Two-sided bounds for a Dirac particle in the Hulthén potential

In the continuum in three dimensions (ħ = c = 1, unit mass), the radial Dirac equations are G′ + κG/r = (1 + E − V)F and F′ − κF/r = (1 − E + V)G, with V = −0.0095/(e^(0.01r) − 1). The less singular solution is taken at r = 0. Bound the lowest level above −1 for κ = −1 (1s1/2), κ = −2 (2p3/2) and κ = 1 (2p1/2). Errors are relative to the binding energy 1 − E.

Bounds are rounded outwards (lower ones down, upper ones up). Errors come from the printed numbers.

Eliminating F shows that Q = ∫[(G′ + κG/r)²/(1 + E − V) + (1 − E + V)G²] dr vanishes on an eigenfunction. Its denominator is positive for E > −1, as V ≤ 0. Completing the square with any guess y(r) for −F/G gives Q ≥ ∫(1 + y²)(L − E)G² dr, where L = V + (1 − y² + y′ − 2κy/r)/(1 + y²). So E ≥ inf L. Since Q falls as E rises, any G with Q < 0 at a trial energy under 1 puts a level below it (Talman's minimax). Averages are taken in G². From a simple start, and with coefficients from convex optimization, each step adds the term that does best and can be rounded and proved in interval arithmetic, with near ties going to the shorter formula. A few of the others, picked by rank, are compared with it, using unrounded and uncertified optima. The tables give L at a few radii, the lower bound's error, and the time to round and prove it. Errors are measured from the middle of a validated node count's interval.

Take κ = −1 (1s1/2). As V ≥ −0.95/r, E ≥ √(1 − 0.95²) ≥ 0.3122 (0.70%).
1. With y = 0.724, L = V + (0.475824 + 1.448/r)/1.524176 ≥ 0.3121, tightest at r = ∞.
2. Adding 1/(2 + r) removes 81% of the error. That gain would be 98% as large with e^(−0.5r) and 10% with r/(0.02 + r). With y = 0.7208 + 0.007/(2 + r), y′ + 2y/r = 1.4416/r + 0.007(4 + r)/(r(2 + r)²) and L ≥ 0.31606, tightest at r ≈ 0.22.
3. Adding r e^(−0.5r) removes 92% of the error. That gain would be 99% as large with e^(−r) and 35% with 1/(0.2 + r). With y = 0.7202 + 0.0075/(2 + r) + 0.0018r e^(−0.5r), y′ + 2y/r = 1.4404/r + 0.0075(4 + r)/(r(2 + r)²) + 0.0009(6 − r)e^(−0.5r) and L ≥ 0.316914, tightest at r ≈ 0.67.
4. Adding r/(1 + r²) removes 47% of the error. That gain would be 88% as large with e^(−0.5r) and 14% with 1/(0.2 + r). With y = 0.72018 + 0.00754/(2 + r) + 0.0023r e^(−0.5r) − 0.00042r/(1 + r²), y′ + 2y/r = 1.44036/r + 0.00754(4 + r)/(r(2 + r)²) + 0.00115(6 − r)e^(−0.5r) − 0.00042(3 + r²)/(1 + r²)² and L ≥ 0.316951, tightest at r ≈ 0.28 and 1.2.
A node count gives 0.31699313 < E < 0.31699314.
step | L(0.04) | L(0.25) | L(0.69) | L(1.5) | L(3) | error | time
1 | 0.3175 | 0.3170 | 0.3170 | 0.3169 | 0.3169 | 0.72% | 30 ms
2 | 0.31845 | 0.31608 | 0.31671 | 0.31773 | 0.31873 | 0.14% | 0.1 s
3 | 0.316948 | 0.316931 | 0.316914 | 0.317046 | 0.317805 | 0.012% | 0.2 s
4 | 0.317004 | 0.316954 | 0.316969 | 0.316968 | 0.317571 | 0.0062% | 0.7 s
G = r e^(−1.6r) has ⟨V⟩ ≈ −1.51526 and ⟨1.6²/(1.448 − V)⟩ ≈ 0.96301, whose sum is below −0.552, so E ≤ 0.448 (19%). G = r^0.31 e^(−0.946r) has ⟨V⟩ ≈ −2.894289037 and ⟨(0.69/r + 0.946)²/(1.317002 − V)⟩ ≈ 2.211285575, whose sum is below −0.682998, so E ≤ 0.317002 (0.0013%). The Schrödinger equation gives about 0.5535, rest mass included, which these bounds exclude even without the node count.

Take κ = −2 (2p3/2). As V ≥ −0.95/r, E ≥ √(1 − (0.95/2)²) ≥ 0.8799 (4.2%).
1. With y = 0.2527, L = V + (0.93614271 + 1.0108/r)/1.06385729 ≥ 0.8799, tightest at r = ∞.
2. Adding r/(20 + r) removes 96% of the error. That gain would be 99% as large with e^(−0.05r). With y = 0.2536 − 0.0061r/(20 + r), y′ + 4y/r = 1.0144/r − 0.0244(25 + r)/(20 + r)² and L ≥ 0.8845, tightest at r ≈ 3.6.
3. Adding r e^(−0.05r) removes 97% of the error. That gain would be 99.7% as large with r/(400 + r²). With y = 0.252662 − 0.0054r/(20 + r) + 0.000261r e^(−0.05r), y′ + 4y/r = 1.010648/r − 0.0216(25 + r)/(20 + r)² + 0.00001305(100 − r)e^(−0.05r) and L ≥ 0.8846912, tightest at r ≈ 4.4.
A node count gives 0.88469812 < E < 0.88469813.
step | L(1) | L(2.5) | L(4.4) | L(7) | L(10) | error | time
1 | 0.8848 | 0.8847 | 0.8847 | 0.8847 | 0.8846 | 4.2% | 30 ms
2 | 0.88603 | 0.88460 | 0.88453 | 0.88479 | 0.88514 | 0.17% | 0.1 s
3 | 0.8846992 | 0.8846947 | 0.8846913 | 0.8847006 | 0.8847398 | 0.0060% | 0.2 s
G = r² e^(−0.53r) has ⟨V⟩ ≈ −0.2470373 and ⟨0.53²/(1.88523 − V)⟩ ≈ 0.1322592, whose sum is below −0.11477, so E ≤ 0.88523 (0.46%). G = r^1.76 e^(−0.475r) has ⟨V⟩ ≈ −0.2516797096 and ⟨(0.24/r + 0.475)²/(1.884699 − V)⟩ ≈ 0.1363777854, whose sum is below −0.115301, so E ≤ 0.884699 (0.00076%).

Take κ = 1 (2p1/2).
1. With y = 0.14 − 0.76/(0.5 + r), y′ − 2y/r = −0.28/r + 3.04(1 + 3r)/(r(1 + 2r)²) and L ≥ 0.744, tightest at r ≈ 1.4.
2. Adding r/√(4 + r²) removes 85% of the error. That gain would be 95% as large with e^(−0.5r). With y = −0.32 − 0.53/(0.5 + r) + 0.498r/√(4 + r²), y′ − 2y/r = 0.64/r + 2.12(1 + 3r)/(r(1 + 2r)²) − 0.996(2 + r²)/(4 + r²)^(3/2) and L ≥ 0.804, tightest at r ≈ 0.66 and 2.8.
3. Adding r e^(−5r) removes 40% of the error. That gain would be 94% as large with r/(0.2 + r). With y = −0.34 − 0.52/(0.5 + r) + 0.504r/√(4 + r²) − 0.33r e^(−5r), y′ − 2y/r = 0.68/r + 2.08(1 + 3r)/(r(1 + 2r)²) − 1.008(2 + r²)/(4 + r²)^(3/2) + 0.33(1 + 5r)e^(−5r) and L ≥ 0.8083, tightest at r ≈ 0.70 and 2.6.
A node count gives 0.81474 < E < 0.81475.
step | L(0.1) | L(0.82) | L(2.1) | L(4) | L(7) | error | time
1 | 1.246 | 0.787 | 0.759 | 0.817 | 0.868 | 38% | 0.1 s
2 | 0.929 | 0.807 | 0.808 | 0.812 | 0.843 | 5.8% | 0.3 s
3 | 0.8099 | 0.8088 | 0.8096 | 0.8178 | 0.8507 | 3.5% | 0.4 s
G = r² e^(−0.79r) has ⟨V⟩ ≈ −0.37053 and ⟨(3/r − 0.79)²/(1.853 − V)⟩ ≈ 0.22289, whose sum is below −0.147, so E ≤ 0.853 (21%). G = r^0.56 e^(−0.387r) has ⟨V⟩ ≈ −0.651790 and ⟨(1.56/r − 0.387)²/(1.8182 − V)⟩ ≈ 0.469982, whose sum is below −0.1818, so E ≤ 0.8182 (1.9%).

Without the node counts, the best bounds above put E(−2) − E(−1) between 0.567689 and 0.567748, and E(1) − E(−2) between −0.0764 and −0.0664, which fixes the sign of this spin–orbit splitting.